Ground-state bootstrap of a chain of quartic oscillators

On the whole of ℝ⁴, with ħ = 1, H = ½(p_x² + p_y² + p_z² + p_w²) + V and
  V = 0.5(x² + y² + z² + w²) + 0.1(x⁴ + y⁴ + z⁴ + w⁴) + 0.5[(x² − y²)² + (y² − z²)² + (z² − w²)²].
Bound the ground energy E₀ on both sides.

Bounds, including derived ones, are rounded outwards (lower ones down, upper ones up). Widths and growth factors come from the printed numbers.

Expanded, V = 0.6x⁴ − x²y² + 1.1y⁴ − y²z² + 1.1z⁴ − z²w² + 0.6w⁴ + 0.5x² + 0.5y² + 0.5z² + 0.5w². The ground state is invariant under w → −w, z → −z, y → −y, x → −x and (x, y, z, w) → (w, z, y, x). The partial derivatives of V are
  V_x = 2.4x³ − 2xy² + x
  V_y = −2x²y + 4.4y³ − 2yz² + y
  V_z = −2y²z + 4.4z³ − 2zw² + z
  V_w = −2z²w + 2.4w³ + w
Stationarity, ⟨[H, O]⟩ = 0, gives
  O = xp_x: ⟨p_x²⟩ = 2.4⟨x⁴⟩ − 2⟨x²y²⟩ + ⟨x²⟩
  O = yp_y: ⟨p_y²⟩ = −2⟨x²y²⟩ + 4.4⟨y⁴⟩ − 2⟨y²z²⟩ + ⟨y²⟩
So E₀ = ⟨ε⟩, with ε = 1.8x⁴ − 3x²y² + 3.3y⁴ − 3y²z² + 3.3z⁴ − 3z²w² + 1.8w⁴ + x² + y² + z² + w².

Every state has ⟨O†O⟩ ≥ 0, and the ground state also has ⟨O†[H, O]⟩ ≥ 0, as O cannot lower its energy. For O = ∂_x + W, with a polynomial W, these are ⟨P⟩ ≥ 0 and ⟨N⟩ ≥ 0, where
  P = xV_x + W² − W_x, N = ½V_xx − 2WV_x + 0.5|∇W|², and likewise in the other variables.

From below:
  O = ∂_x + 1.1x: P₁ = 2.4x⁴ − 2x²y² + 2.21x² − 1.1
  O = ∂_y + 1.1y: P₂ = −2x²y² + 4.4y⁴ − 2y²z² + 2.21y² − 1.1
  O = ∂_z + 1.1z: P₃ = −2y²z² + 4.4z⁴ − 2z²w² + 2.21z² − 1.1
  O = ∂_w + 1.1w: P₄ = −2z²w² + 2.4w⁴ + 2.21w² − 1.1
  ε − 0.5P₁ − 0.5P₂ − 0.5P₃ − 0.5P₄ = 0.6x⁴ − x²y² + 1.1y⁴ − y²z² + 1.1z⁴ − z²w² + 0.6w⁴ − 0.105x² − 0.105y² − 0.105z² − 0.105w² + 2.2
This equals 2.06 + vᵀGv, where the positive pivots of G's Gaussian elimination show that it is a sum of squares:
  v = (w², z², y², x², 1), G = [0.6, −0.5, 0, 0, −0.0525; −0.5, 1.1, −0.5, 0, −0.0525; 0, −0.5, 1.1, −0.5, −0.0525; 0, 0, −0.5, 0.6, −0.0525; −0.0525, −0.0525, −0.0525, −0.0525, 0.14], pivots ≈ 0.60, 0.68, 0.73, 0.26, 0.030
Hence E₀ ≥ 2.06.

From above:
  O = ∂_x + 2.4x: N₅ = −11.52x⁴ + 9.6x²y² − 1.2x² − y² + 3.38
  O = ∂_y + 3.3y: N₆ = 13.2x²y² − 29.04y⁴ + 13.2y²z² − x² − z² + 5.945
  O = ∂_z + 3.3z: N₇ = 13.2y²z² − 29.04z⁴ + 13.2z²w² − y² − w² + 5.945
  O = ∂_w + 2.4w: N₈ = 9.6z²w² − 11.52w⁴ − z² − 1.2w² + 3.38
  −ε − 0.3N₅ − 0.2N₆ − 0.2N₇ − 0.3N₈ = 1.656x⁴ − 2.52x²y² + 2.508y⁴ − 2.28y²z² + 2.508z⁴ − 2.52z²w² + 1.656w⁴ − 0.44x² − 0.5y² − 0.5z² − 0.44w² − 4.406
This equals −5.4 + vᵀGv:
  v = (w², z², y², x², 1), G = [1.656, −1.26, 0, 0, −0.22; −1.26, 2.508, −1.14, 0, −0.25; 0, −1.14, 2.508, −1.26, −0.25; 0, 0, −1.26, 1.656, −0.22; −0.22, −0.25, −0.25, −0.22, 0.994], pivots ≈ 1.7, 1.5, 1.7, 0.70, 0.084
Hence E₀ ≤ 5.4.

Give weight 1 to x, y, z and w and weight 2 to each momentum. Both conditions, for all O up to a total weight, and stationarity, for products of two such O, form a semidefinite program in the moments. Its least and greatest ⟨H⟩ bound E₀, and its duals are checked exactly. The width between the bounds is relative to the zero-point energy, E₀ − min V ≈ 2.84.

constraints | free moments | lower | upper | width | seconds
⟨V⟩ with position moments only | 8 | 0 | none | — | 0.04
weight 2, without ⟨O†[H, O]⟩ ≥ 0 | 8 | 2.09 | none | — | 0.1
weight 2 (19 operators) | 8 | 2.09 | 5.31 | 1.1 | 0.1
weight 3 (55 operators) | 22 | 2.8336 | 2.937 | 0.036 | 0.3
weight 4 (140 operators) | 51 | 2.84206 | 2.8444 | 8.2×10⁻⁴ | 1
weight 5 (316 operators) | 109 | 2.8422258 | 2.842239 | 4.6×10⁻⁶ | 6
weight 6 (660 operators) | 216 | 2.84222774 | 2.84222783 | 3.2×10⁻⁸ | 54

Trial states give E₀ ≤ 2.8519 (Hartree product) and E₀ ≤ 2.84222801 (15 oscillator states a variable). The bootstrap's upper bound passes the first at weight 4.

With constraints left out at weight 4, each bound's distance from the opposite end of the best interval, [2.84222774, 2.84222783], grows by the factor in brackets:

restriction | lower | upper
no product of two momenta | 2.84146 (×4.6) | 2.8450 (×1.3)
no O above weight 2 mixes three variables | 2.84205 (×1.1) | 2.8448 (×1.2)
⟨O†O⟩ only to weight 3 | 2.8347 (×45) | 2.875 (×15)
no O of weight 4 acts on x or w | 2.8379 (×26) | 2.890 (×22)
no O of weight 4 acts on y or z | 2.8356 (×39) | 2.911 (×32)

The same constraints bound other means. The further columns are uncertified.

mean of | certified at weight 4 | a loose optimum at weight 2, without ⟨O†[H, O]⟩ ≥ 0 | Hartree product state
x² | [0.31980, 0.32074] | 0.46 | 0.32
y² | [0.2871, 0.2887] | 0.46 | 0.28
x²y² | [0.09941, 0.10041] | 0.21 | 0.091
y²w² | [0.0921, 0.0935] | 0.21 | 0.091
x⁴ | [0.28141, 0.28211] | 0.21 | 0.28
p_x² | [0.79618, 0.79708] | 0.54 | 0.80

The covariance of x² and y² is in [0.0068, 0.0086], so they are correlated. The variance of x is at least 0.319, so the dipole sum rule makes its polarizability at least 4 × 0.319² ≥ 0.407. The harmonic approximation min V + ½Σω, with min V ≈ 0 and ω ≈ 1, 1, 1, 1, gives 2, which is provably too low.